A band-filling lower bound for the Kondo lattice model on the breathing kagome lattice at n = 1

Spin-½ electrons move on an infinite two-dimensional lattice with sites A, B and C in each cell. Each site i also has a localized spin ½, labelled i′. Each cell's bonds, with the far end's cell offset in brackets, are of two types:
  α (up triangles): A–B, A–C, B–C, with t = 1
  β (down triangles): B–A(1,0), C–A(0,1), B–C(1,−1), with t = 0.3
Each site has four bonds.

  H = −Σ_bonds t T_ij + Σ_sites J_K S_i·S_i′,

with T_ij = Σ_σ (c†_iσ c_jσ + h.c.), n_i = n_i↑ + n_i↓ and S_i the spin at i. Here J_K = 0.5. There is n = 1 electron per site, and e is the ground-state energy per site. How well does Pauli's principle for composite fermions bound e?

Bounds are rounded outwards (lower ones down, upper ones up). Gaps and percentages come from the printed numbers.

All sites are equivalent, so a ground state averaged over lattice symmetries and spin rotations has ⟨n_iσ⟩ = 1/2. Let F_i = (S_i′·σ)c_i, with σ the Pauli matrices, and y = S_i·S_i′. Summed over spin, c†F = 2y and F†F = (3/4)n_i − 2y. The mean anticommutators are 1 for c and 3/4 − 2⟨y⟩ for F, with no cross term, and ⟨y⟩ ≥ −3/4 makes the latter at most 9/4. For any μ and λ, H − (μ − 3λ/4)N is a quadratic form in (c, F), and each level ε of the hopping matrix gives it the block [[ε − μ, 0.125 + λ/2], [0.125 + λ/2, λ]]. Since 0 ≤ A†A ≤ {A, A†} for any sum A of these operators, the matching block of occupations lies between 0 and diag(1, 9/4). Its least energy f is the sum of the negative eigenvalues of that diagonal matrix times the form's block. They solve E² − τE + D = 0, with τ the product's trace and D its determinant. With both spins,
  e ≥ μ − 0.75λ + 2 avg f(ε),
where avg is the mean over the levels.

At wave vector k the levels solve ε³ − (3.27 + 0.6 cos k₁ + 0.6 cos k₂ + 0.6 cos(k₁ − k₂))ε + 2.054 + 0.78 cos k₁ + 0.78 cos k₂ + 0.78 cos(k₁ − k₂) = 0. Let w sum the products of t over the walks of j steps from A to each site. By j:
    1: 1 on B, C; 0.3 on B(−1,0), C(0,−1). Σw² = 2.18.
    2: 2.18 on A; 1 on B, C; 0.3 on A(−1,0), C(−1,0), B(−1,1), A(0,−1), B(0,−1), A(0,1), C(1,−1), A(1,0); 0.09 on B(−1,0), C(0,−1). Σw² = 7.4886.
    3: 3.36 on B, C; 2.054 on A; 1.281 on B(−1,0), C(0,−1); 0.39 on 10 sites; 0.3 on 6 sites; 0.09 on 6 sites. Σw² = 32.189638.
    4: 7.4886 on A; 5.648 on B, C; 1.815 on 4 sites; 1.7805 on B(−1,0), C(0,−1); 1.725 on 4 sites; 0.834 on A(−1,1), A(1,−1); 0.78 on 4 sites; 0.69 on C(0,1), B(1,0); 0.234 on 4 sites; 0.18 on A(−1,−1), A(1,1); 0.144 on B(−2,0), C(0,−2); 0.09 on 16 sites. Σw² ≈ 156.53.
    5: 14.1986 on B, C; 12.3643 on A; 6.32073 on B(−1,0), C(0,−1); 3.8259 on 4 sites; 3.7089 on 4 sites; 3.2097 on A(−1,1), A(1,−1); 2.703 on 4 sites; 2.559 on C(0,1), B(1,0); 0.9747 on 4 sites; 0.7677 on B(−2,0), C(0,−2); 0.468 on A(−1,−1), A(1,1); 0.351 on 4 sites; 0.324 on 4 sites; 0.261 on 4 sites; 0.234 on 4 sites; 0.18 on 4 sites; 0.117 on A(−2,2), A(2,−2); 0.09 on 6 sites; 0.054 on 4 sites; 0.027 on 6 sites. Σw² ≈ 819.52.
The moment M_j = avg ε^j is (−1)^j w at the start, and M_2j = Σw². These and longer walks give M_1 = 0, M_2 = 2.18, M_3 = −2.054, M_4 = 7.4886, M_5 = −12.3643, M_6 = 32.189638, M_7 ≈ −65.531 and M_8 ≈ 156.53. Numbers marked ≈ are rounded from exact fractions, which the later steps use.

A site's |t| add up to 2.6, so x = ε/2.6 lies in [−1, 1], and any polynomial p(x) ≤ f there gives a bound. It suffices that p ≤ 0, p ≤ τ and p² − τp + D ≥ 0, which exact root isolation confirms. The mean of x^j is M_j/2.6^j, shown rounded where it is long.
  μ = 0, λ = 0: τ = ε, D = −9/256, p = −1.11x² + 1.3x − 0.404, and 0 + 2(−0.404 − 1.11 × 109/338) gives e ≥ −1.5240.
  μ = 0.7, λ = 0: τ = ε − 0.7, D = −9/256, p = −0.753x⁴ − 1.5x³ − 0.979x² + 2.341x − 0.754, and 0.7 + 2(−0.754 − 0.979 × 109/338 − 1.5 × (−79/676) − 0.753 × 0.16387) gives e ≥ −1.3357.
  μ = 0.7, λ = 0: τ = ε − 0.7, D = −9/256, p = 0.963x⁶ + 1.383x⁵ − 0.833x⁴ − 2.162x³ − 1.048x² + 2.425x − 0.748, and 0.7 + 2(−0.748 − 1.048 × 109/338 − 2.162 × (−79/676) − 0.833 × 0.16387 + 1.383 × (−0.10406) + 0.963 × 0.10420) gives e ≥ −1.3268.
For the last, with each entry rounded from its exact value:
ε | τ | D | roots | f | p
−2.6 | −3.300 | −0.035 | −3.311, 0.011 | −3.311 | −3.312
−1.95 | −2.650 | −0.035 | −2.663, 0.013 | −2.663 | −2.665
−1.3 | −2.000 | −0.035 | −2.017, 0.017 | −2.017 | −2.032
−0.65 | −1.350 | −0.035 | −1.376, 0.026 | −1.376 | −1.390
0 | −0.700 | −0.035 | −0.747, 0.047 | −0.747 | −0.748
0.65 | −0.050 | −0.035 | −0.214, 0.164 | −0.214 | −0.243
1.3 | 0.600 | −0.035 | −0.054, 0.654 | −0.054 | −0.062
1.95 | 1.250 | −0.035 | −0.028, 1.278 | −0.028 | −0.195
2.6 | 1.900 | −0.035 | −0.018, 1.918 | −0.018 | −0.020

Upper bounds come from trial states. Uncorrelated sites, filled at random so as to minimize just the on-site terms, have energy −0.375. A Fermi sea among frozen local spins (hardly any net spin) gives e ≤ −1.1914. Separate strips holding 5/6 of the bonds, in matrix-product states of bond dimension 120, give e ≤ −1.1932. A gap is the distance from a lower bound to −1.1932, relative to the energy −0.375 + 1.1932 = 0.8182 gained over the uncorrelated sites.

Higher degrees use longer walks:
highest degree allowed | μ | λ | lower bound | gap | seconds
2 | 0 | 0 | −1.5240 | 40% | 0.1
4 | 0.7 | 0 | −1.3357 | 17% | 0.1
6 | 0.7 | 0 | −1.3268 | 16% | 0.1
8 | 0.61 | 0.03 | −1.2891 | 12% | 0.1
12 | 0.62 | 0.03 | −1.2871 | 11% | 0.2
16 | 0.62 | 0.03 | −1.2871 | 11% | 0.4
24 | 0.63 | 0.03 | −1.2867 | 11% | 1

Bounding the two parts of H separately gives −1.1858 for the free band (at degree 24) and −0.375 for the on-site term, or −1.5608 together, a gap of 45%. The table's last row closes 75% of that. With λ = 0, which leaves out the identity for F†F, degree 24 gives −1.3065 in place of −1.2867.

Anderson's bound instead spreads one cell of H − μN over equivalent terms of an operator h on the sites A00 B00 C00 A01, numbered from 1, and takes its lowest level over all particle numbers. Sites are named by position, so B10 is site B of cell (1,0). The best weights, at μ = 0.44, round to
  h = −0.55 T_12 − 2.45(T_13 + T_23)/2 − 0.9 T_34 + 0.06(S_1·S_1′ + S_2·S_2′)/2 + 1.31 S_3·S_3′ + 0.13 S_4·S_4′ − 1.07(n_1 + n_2)/2 − 0.46 n_3 + 0.21 n_4.
With 0, 1, 2, … electrons the lowest levels are about 0.00, −3.14, −5.36, −5.579, −5.580, −5.578, −5.548, −4.61, −2.64. The proved minimum gives e ≥ [−5.5802 + 0.44 × 3]/3 ≥ −1.4201. A separate certificate, not shown, has less rounded coefficients, and its own minimum over all particle numbers gives −1.4199.
Below, J_K varies, and new upper bounds are from mean-field states or uncorrelated sites.
J_K | separate parts | degree 24 | cluster | upper bound
0.125 | −1.2795 | −1.1970 | −1.3761 | −1.1839
0.25 | −1.3733 | −1.2192 | −1.3870 | −1.1851
0.5 | −1.5608 | −1.2867 | −1.4199 | −1.1932
1 | −1.9358 | −1.4782 | −1.5259 | −1.2140
2 | −2.6858 | −1.9830 | −1.9295 | −1.5000
The cluster beats the degree-24 bound at J_K = 2.

Result: −1.2867 ≤ e ≤ −1.1932, a gap of 11%. The lower bound comes from band filling at degree 24, by a separate certificate that is not shown.